Temple's bound for Be₂H₆¹³⁺ as a piece of the face-centred cubic lattice

Nuclei 1–8, of charges 1, 1, 1, 4, 4, 1, 1, 1, are fixed at (0,1,0), (1,1,1), (1,2,0), (1,3,1), (2,0,1), (2,1,2), (2,2,1) and (3,2,2), in units of 0.8/√2. An electron in ℝ³, at distances r₁, …, r₈ from them, has H = −½Δ − 1/r₁ − 1/r₂ − 1/r₃ − 4/r₄ − 4/r₅ − 1/r₆ − 1/r₇ − 1/r₈ in atomic units. We enclose its ground energy E from a trial function's mean ⟨H⟩ and variance σ².

Bounds are rounded outwards (lower ones down, upper ones up), and gaps come from the printed numbers. Each basis's ⟨H⟩ and Eckart's numerator are rounded up, and ρ and Eckart's denominator down.

The point group Ci makes the sites within {1,8}, {2,7}, {3,6} and {4,5} equivalent. The distances, which the sums use unrounded, are
site | to 1 | to 2 | to 3 | to 4 | to 5 | to 6 | to 7 | to 8 | others' charge/distance, summed | ⟨H⟩ in its 1s orbital
1 | 0 | 0.8 | 0.8 | 1.39 | 1.39 | 1.6 | 1.39 | 2.12 | 10.1 | −8.63
2 | 0.8 | 0 | 0.8 | 1.13 | 0.8 | 0.8 | 0.8 | 1.39 | 14.3 | −10.2
3 | 0.8 | 0.8 | 0 | 0.8 | 1.39 | 1.39 | 0.8 | 1.6 | 13.0 | −9.70
4 | 1.39 | 1.13 | 0.8 | 0 | 1.79 | 1.39 | 0.8 | 1.39 | 7.79 | −15.8

The ground state has no node, so the group leaves it unchanged, and all trial functions below are invariant too. If ρ is at most the next level of that symmetry, then ⟨(H−E)(H−ρ)⟩ ≥ 0, so E ≥ ⟨H⟩ − σ²/(ρ − ⟨H⟩) once ⟨H⟩ < ρ. Birman–Schwinger with N Sturmian shells on each of the 8 sites and a bounded tail certifies these floors under the first three such levels:
N | lowest | second | third | time
2 | −27.0 | −16.5 | −14.7 | 20 ms
4 | −18.9 | −13.5 | −9.54 | 30 ms
6 | −17.1 | −12.8 | −8.91 | 0.1 s
8 | −16.7 | −12.6 | −8.84 | 0.8 s
9 | −16.55 | −12.48 | −8.824 | 1.3 s
So take ρ = −12.5.

As a first trial function u, add up
e^(−1.2rᵢ²) + e^(−10rᵢ²) for i = 2,7;
e^(−10rᵢ²) for i = 3,6;
e^(−1.2rᵢ²) + 10e^(−10rᵢ²) for i = 4,5.
With T = −½Δ and V = T − H, normalized u has ⟨T⟩ = 5.73, ⟨V⟩ = 21.28, ‖Tu‖² = 118.7, 2⟨Tu,Vu⟩ = 399.5 and ⟨V²⟩ = 593.4. So ⟨H⟩ is in [−15.55, −15.54] and σ² = ‖Hu‖² − ⟨H⟩² ≈ 118.7 − 399.5 + 593.4 − 241.8, from unrounded integrals, is at most 70.8, which gives E ≥ −15.55 − 70.8/3.04 ≥ −38.9.

Now give each site Gaussians with exponents 0.25×2.5ʲ, j = 0–31 for s, 1–10 for p, 1–6 for d and 2–4 for f, and keep their combinations of that symmetry; the interval integrals take 21 s. Temple uses the Ritz vector, and Lehmann's bound is Temple's maximized over the basis, which grows in j or in angular momentum, whichever gives the smaller σ². The split is the percentage of σ² within 0.04 of a site, from 0.04 to 0.4, and beyond 0.4 (uncertified).
basis | size | ⟨H⟩ | σ² ≤ | split | Temple | Lehmann | its gap/(−E)
s, j≤3 | 16 | −15.48 | 39.6 | 40/52/8 | −28.8 | −19.7 | 26%
sp, j≤3 | 52 | −15.60 | 38.4 | 42/52/6 | −28.0 | −18.5 | 18%
sp, j≤6 | 100 | −16.298 | 41.1 | 88/12/<1 | −27.12 | −17.29 | 6.1%
sp, j≤10 | 164 | −16.327 | 8.82 | 99/1/<1 | −18.64 | −16.80 | 2.9%
sp, j≤15 | 184 | −16.327 | 1.000 | 92/4/4 | −16.59 | −16.51 | 1.1%
sp, j≤20 | 204 | −16.3275 | 0.174 | 56/24/20 | −16.373 | −16.369 | 0.25%
sp, j≤25 | 224 | −16.3275 | 0.0899 | 14/46/40 | −16.351 | −16.347 | 0.12%
spd, j≤25 | 344 | −16.32964 | 0.0134 | 73/13/14 | −16.3332 | −16.3329 | 0.020%
spd, j≤31 | 368 | −16.329641 | 0.00445 | 18/41/41 | −16.33081 | −16.33061 | 0.0059%
spdf, j≤31 | 452 | −16.329697 | 0.00107 | 60/17/23 | −16.32998 | −16.32997 | 0.0017%
In the last row Temple's bound is 0.00107/3.83 ≈ 0.00028 under ⟨H⟩, and beats the Sturmian floor −16.55.

Raising the top exponent from 2384 to 232831 divides σ² by 8.8 and lifts Temple's bound by 2.1, while the unrounded ⟨H⟩ moves by 0.0001. A missing cusp costs variance in proportion to (charge × ψ)² at the site. The best ψ has |ψ| = 0.080 at {1,8}, |ψ| = 0.52 at {2,7}, |ψ| = 0.36 at {3,6} and |ψ| = 2.8 at {4,5}, which, counting every site, predicts shares of <1%, <1%, <1% and 100%; within 0.04 of the sites, the row sp, j≤10 has <1%, <1%, <1% and 100%. In the row sp, j≤6, Lehmann's vector cuts Temple's error, measured from −16.329697, 11-fold although only 42% of it is the wanted state; 58% is the last row's second Ritz state, at −12.3.

Leaving out some of the 452 functions moves the two unrounded bounds as follows:
left out | ⟨H⟩ rises by | Lehmann falls by
j>10 | 0.00014 | 0.41
exponents up to 0.625 | 2.9×10⁻⁶ | 1.3×10⁻⁵
p | 0.0033 | 0.039
d | 0.00083 | 0.0070
f | 5.5×10⁻⁵ | 0.00064
those on {1,8} | 9.5×10⁻⁵ | 0.0020
those on {2,7} | 0.0048 | 0.036
those on {3,6} | 0.0017 | 0.029
those on {4,5} | 0.79 | 0.65

The second level's floor from N = 2, −16.5, is under E itself and can't serve as ρ. With ρ = −13.5 from N = 4, Temple's last gap would be 0.00038 in place of 0.00028. Ignoring symmetry, ρ couldn't exceed the first excited level, about −15.875 (uncertified), which would widen the gap at least 8.4-fold. Lehmann's method with two levels under ρ = −8.83 gives E ≥ −16.32984. Its floor for the second level of this symmetry, with the second Ritz value, puts that level in [−12.30280, −12.30256], which is [4.02689, 4.02728] above E. By Eckart's inequality, at most (⟨H⟩ − E)/(ρ − E) ≤ 0.00015/3.82 ≤ 4.0×10⁻⁵ of the last Ritz vector's squared norm lies outside the true state. Altogether −16.32984 ≤ E ≤ −16.329697.